A one-dimensional cluster ABC with contact forces

The real line holds one particle A of mass 5, one particle B of mass 9 and a fixed centre C. H = Σpᵢ²/2mᵢ + Σgᵢⱼδ(xᵢ − xⱼ) over three pairs (ħ = 1), where g(AB) = 2, g(AC) = −3 and g(BC) = −2. Is ABC stable, and where is the bottom E of its spectrum?

Decimal bounds, including those on the margin of stability, are rounded outwards (lower ones down, upper ones up). Percentages come from the printed bounds.

A pair of reduced mass μ has the cusp exp(−κ|x|), with κ = −μg: κ(AB) = −2 × 45/14 = −45/7, κ(AC) = 3 × 5 = 15 and κ(BC) = 2 × 9 = 18. So AC is bound at −½ × 15 × 3 = −45/2 and BC is bound at −½ × 18 × 2 = −18.

Share each particle's kinetic energy equally among its attractive pairs (one for A, one for B), which then have reduced masses μ(AC) = 5 and μ(BC) = 9. Dropping the AB repulsion leaves E ≥ −Σμg²/2 = −81/2 = −40.5000.

Barta: E is at least the least Hψ/ψ of any positive ψ. The product ψ of the three cusps cancels every δ, and decays in each gap at the rate a = Σκ of the pairs spanning it. With vᵢ = −∂ᵢ ln ψ/mᵢ, the three orderings up to reflection have
ordering | a | v | Hψ/ψ = −Σ½mv² | probability
ABC | 60/7, 33 | −12/7, −19/7, 0 | −360/49 − 3249/98 = −81/2 | 27/124
ACB | 60/7, 81/7 | −12/7, 0, 9/7 | −360/49 − 729/98 = −207/14 | 77/124
BAC | 81/7, 33 | −9/7, −30/7, 0 | −729/98 − 2250/49 = −747/14 | 5/31
The least value, in BAC, proves E ≥ −747/14 ≥ −53.3572. The probabilities go as 1/Πa, and averaging gives E ≤ −11547/434 ≤ −26.6059.

The v need not be a gradient. Squaring ∂ᵢ + mᵢvᵢ proves E ≥ −max Σ½mv² whenever the separation speeds of two neighbours, before and after their exchange, add up to at least −2g: −4 for AB, 6 for AC and 4 for BC. The centre C keeps v = 0. The optimum rounds to this, with v reversed and negated in mirror images.
ordering | v | Σ½mv²
ABC | −1.18, −2.4, 0 | 29.401
ACB | −2.66, 0, 1.6 | 29.209
BAC | −0.56, −3.34, 0 | 29.3002
In ACB, for instance, AC has 2.66 + 3.34 = 6 with CAB and CB has 1.6 + 2.4 = 4 with ABC. Hence E ≥ −29.401.

For an upper bound, let the rate in a gap depend freely on the two groups that it separates: a = 10.7 for A–BC, 12.5 for B–AC and 30.7 for C–AB.
ordering | probability | v | Σ½mv² | contacts Σga
ABC | 0.2319 | −2.14, −20/9, 0 | 33.67 | 21.4 − 61.4 = −40
ACB | 0.5696 | −2.14, 0, 25/18 | 20.13 | −32.1 − 25 = −57.1
BAC | 0.1985 | −25/18, −3.64, 0 | 41.80 | 25 − 92.1 = −67.1
The unrounded entries give E ≤ −27.5466, and sums of 3, 8 and 24 such functions give −27.7360, −28.0284 and −28.0879 (0.42 s).

Against E ≤ −28.0879, relative gaps are 44% for shared kinetic energy, 90% for Barta and 4.3% for the unrounded v, whose bound is −29.2823 (5 ms). Dropping the AB repulsion lowers that to −40.500. Uncertified, the optimum's multipliers (and the trial state) give probability 0.468 (0.535) to ACB, 0.246 (0.240) to ABC and 0.286 (0.225) to BAC, while ⟨δ⟩ is 2.89 (4.39) for AB, 12.45 (12.33) for AC and 13.50 (13.99) for BC.

Thresholds are −45/2 for B + AC, −18 for A + BC and 0 for C + AB. So ABC is stable, by at least 5.5879 and at most 6.7823, against B + AC.